Ground-state bootstrap of a soft mode with two components

On the whole of ℝ², with ħ = 1, H = ½(p_x² + p_y²) + V and
  V = (x² + y²) − 0.5(x² + y²)² − 0.5x²y² + 0.25(x² + y²)³ − 2xy.
Bound the ground energy E₀ on both sides.

Bounds, including derived ones, are rounded outwards (lower ones down, upper ones up). Widths and growth factors come from the printed numbers, and keep two significant digits.

Expanded, V = 0.25x⁶ + 0.75x⁴y² + 0.75x²y⁴ + 0.25y⁶ − 0.5x⁴ − 1.5x²y² − 0.5y⁴ + x² − 2xy + y². The ground state is invariant under (x, y) → (−x, −y) and (x, y) → (y, x). The partial derivatives of V are
  V_x = 1.5x⁵ + 3x³y² + 1.5xy⁴ − 2x³ − 3xy² + 2x − 2y
  V_y = 1.5x⁴y + 3x²y³ + 1.5y⁵ − 3x²y − 2y³ − 2x + 2y
Stationarity, ⟨[H, O]⟩ = 0, gives
  O = xp_x: ⟨p_x²⟩ = 1.5⟨x⁶⟩ + 3⟨x⁴y²⟩ + 1.5⟨x²y⁴⟩ − 2⟨x⁴⟩ − 3⟨x²y²⟩ + 2⟨x²⟩ − 2⟨xy⟩
So E₀ = ⟨ε⟩, with ε = x⁶ + 3x⁴y² + 3x²y⁴ + y⁶ − 1.5x⁴ − 4.5x²y² − 1.5y⁴ + 2x² − 4xy + 2y².

Every state has ⟨O†O⟩ ≥ 0, and the ground state also has ⟨O†[H, O]⟩ ≥ 0, as O cannot lower its energy. For O = ∂_x + W, with a polynomial W, these are ⟨P⟩ ≥ 0 and ⟨N⟩ ≥ 0, where
  P = xV_x + W² − W_x, N = ½V_xx − 2WV_x + 0.5|∇W|², and likewise in the other variables.

From below:
  O = ∂_x + 1.1x − y + 0.3x³ + 0.2x²y + 0.3y³: P₁ = 1.59x⁶ + 0.12x⁵y + 3.04x⁴y² + 0.18x³y³ + 1.62x²y⁴ + 0.09y⁶ − 1.34x⁴ − 0.16x³y − 3.4x²y² + 0.66xy³ − 0.6y⁴ + 2.31x² − 4.6xy + y² − 1.1
  O = ∂_y − x + 1.1y + 0.3x³ + 0.2xy² + 0.3y³: P₂ = 0.09x⁶ + 1.62x⁴y² + 0.18x³y³ + 3.04x²y⁴ + 0.12xy⁵ + 1.59y⁶ − 0.6x⁴ + 0.66x³y − 3.4x²y² − 0.16xy³ − 1.34y⁴ + x² − 4.6xy + 2.31y² − 1.1
  ε − 0.48P₁ − 0.48P₂ = 0.1936x⁶ − 0.0576x⁵y + 0.7632x⁴y² − 0.1728x³y³ + 0.7632x²y⁴ − 0.0576xy⁵ + 0.1936y⁶ − 0.5688x⁴ − 0.24x³y − 1.236x²y² − 0.24xy³ − 0.5688y⁴ + 0.4112x² + 0.416xy + 0.4112y² + 1.056
This equals 1.024 + Σ vᵀGv, where the positive pivots of G's Gaussian elimination show that it is a sum of squares:
  v = (y², x², 1), G = [0.01, 0.0098, −0.01675; 0.0098, 0.01, −0.01675; −0.01675, −0.01675, 0.032], pivots ≈ 0.010, 4.0×10⁻⁴, 0.0037
  v = (y³, xy², x²y, x³, y, x), G = [0.1936, −0.0288, 0.2154, 0.06107, −0.2894, −0.1148; −0.0288, 0.3324, −0.14747, 0.2154, −0.0052, −0.3139; 0.2154, −0.14747, 0.3324, −0.0288, −0.3139, −0.0052; 0.06107, 0.2154, −0.0288, 0.1936, −0.1148, −0.2894; −0.2894, −0.0052, −0.3139, −0.1148, 0.4447, 0.208; −0.1148, −0.3139, −0.0052, −0.2894, 0.208, 0.4447], pivots ≈ 0.19, 0.33, 0.052, 0.015, 6.3×10⁻⁴, 4.1×10⁻⁴
Hence E₀ ≥ 1.024.

From above:
  O = ∂_x + 3x − 0.5y − 0.2x²y + 0.2y³: N₃ = 0.6x⁷y + 0.6x⁵y³ − 0.6x³y⁵ − 0.6xy⁷ − 9x⁶ + 0.7x⁵y − 18x⁴y² + 2.6x³y³ − 9x²y⁴ + 2.7xy⁵ + 15.77x⁴ − 1.2x³y + 21.66x²y² − 3.8xy³ + 1.73y⁴ − 14.9x² + 12.8xy − 3.8y² + 5.625
  O = ∂_y − 0.5x + 3y + 0.2x³ − 0.2xy²: N₄ = −0.6x⁷y − 0.6x⁵y³ + 0.6x³y⁵ + 0.6xy⁷ + 2.7x⁵y − 9x⁴y² + 2.6x³y³ − 18x²y⁴ + 0.7xy⁵ − 9y⁶ + 1.73x⁴ − 3.8x³y + 21.66x²y² − 1.2xy³ + 15.77y⁴ − 3.8x² + 12.8xy − 14.9y² + 5.625
  −ε − 0.16N₃ − 0.16N₄ = 0.44x⁶ − 0.544x⁵y + 1.32x⁴y² − 0.832x³y³ + 1.32x²y⁴ − 0.544xy⁵ + 0.44y⁶ − 1.3x⁴ + 0.8x³y − 2.4312x²y² + 0.8xy³ − 1.3y⁴ + 0.992x² − 0.096xy + 0.992y² − 1.8
This equals −1.8 + vᵀGv:
  v = (y³, xy², x²y, x³, y, x), G = [0.44, −0.272, 0.3739, 0.0169, −0.65, 0.0108; −0.272, 0.5722, −0.4329, 0.3739, 0.3892, −0.6078; 0.3739, −0.4329, 0.5722, −0.272, −0.6078, 0.3892; 0.0169, 0.3739, −0.272, 0.44, 0.0108, −0.65; −0.65, 0.3892, −0.6078, 0.0108, 0.992, −0.048; 0.0108, −0.6078, 0.3892, −0.65, −0.048, 0.992], pivots ≈ 0.44, 0.40, 0.15, 0.016, 4.3×10⁻⁴, 2.6×10⁻⁴
Hence E₀ ≤ 1.8.

Give weight 1 to x and y and weight 3 to each momentum. Both conditions, for all O up to a total weight, and stationarity, for products of two such O, form a semidefinite program in the moments. Its least and greatest ⟨H⟩ bound E₀, and its duals are checked exactly. The width between the bounds is relative to the zero-point energy, E₀ − min V ≈ 1.75.

constraints | free moments | lower | upper | width | seconds
⟨V⟩ with position moments only | 9 | −0.5788 | none | — | 0.03
weight 3, without ⟨O†[H, O]⟩ ≥ 0 | 9 | 1.05 | none | — | 0.03
weight 3 (12 operators) | 12 | 1.05 | 1.71 | 0.38 | 0.07
weight 4 (21 operators) | 21 | 1.117 | 1.267 | 0.086 | 0.1
weight 5 (33 operators) | 31 | 1.1714 | 1.195 | 0.013 | 0.2
weight 6 (51 operators) | 42 | 1.17451 | 1.17562 | 6.3×10⁻⁴ | 0.4
weight 7 (75 operators) | 57 | 1.17464248 | 1.1746451 | 1.5×10⁻⁶ | 1
weight 8 (105 operators) | 75 | 1.17464313 | 1.17464317 | 2.3×10⁻⁸ | 3

Trial states give E₀ ≤ 1.33 (Hartree product) and E₀ ≤ 1.17464315 (44 oscillator states a variable). The bootstrap's upper bound passes the first at weight 4.

With constraints left out at weight 6, each bound's distance from the opposite end of the best interval, [1.17464313, 1.17464315], grows by the factor in brackets:

restriction | lower | upper
momenta appear in no product | 1.158 (×120) | 1.66 (×500)
no product of two momenta | 1.17425 (×3.0) | 1.1766 (×2.0)
no O above weight 3 mixes variables | 1.158 (×120) | 1.32 (×150)
⟨O†O⟩ only without momenta | 1.141 (×250) | 1.29 (×120)
⟨O†[H, O]⟩ ≥ 0 only to weight 5, stationarity kept | 1.17413 (×3.9) | 1.1768 (×2.2)

The same constraints bound other means. The further columns are uncertified.

mean of | certified at weight 6 | a loose optimum at weight 3, without ⟨O†[H, O]⟩ ≥ 0 | Hartree product state
x² | [0.3952, 0.3964] | 0.40 | 0.33
xy | [0.1572, 0.1585] | 0.15 | 0 within 10⁻⁴
x⁴ | [0.3965, 0.3981] | 0.47 | 0.29
p_x² | [0.8036, 0.8052] | 0.73 | 0.78

The covariance of x and y is in [0.1572, 0.1585], so they are correlated. O = x + y − 0.07x³ − 0.11x²y − 0.11xy² − 0.07y³ has zero mean, ⟨O[H, O]⟩ ≤ 0.7354 and ⟨O²⟩ ≥ 0.8455, so E₁ − E₀ ≤ 0.870 (diagonalization gives 0.867). The variance of x is at least 0.395, so the dipole sum rule makes its polarizability at least 4 × 0.395² ≥ 0.624.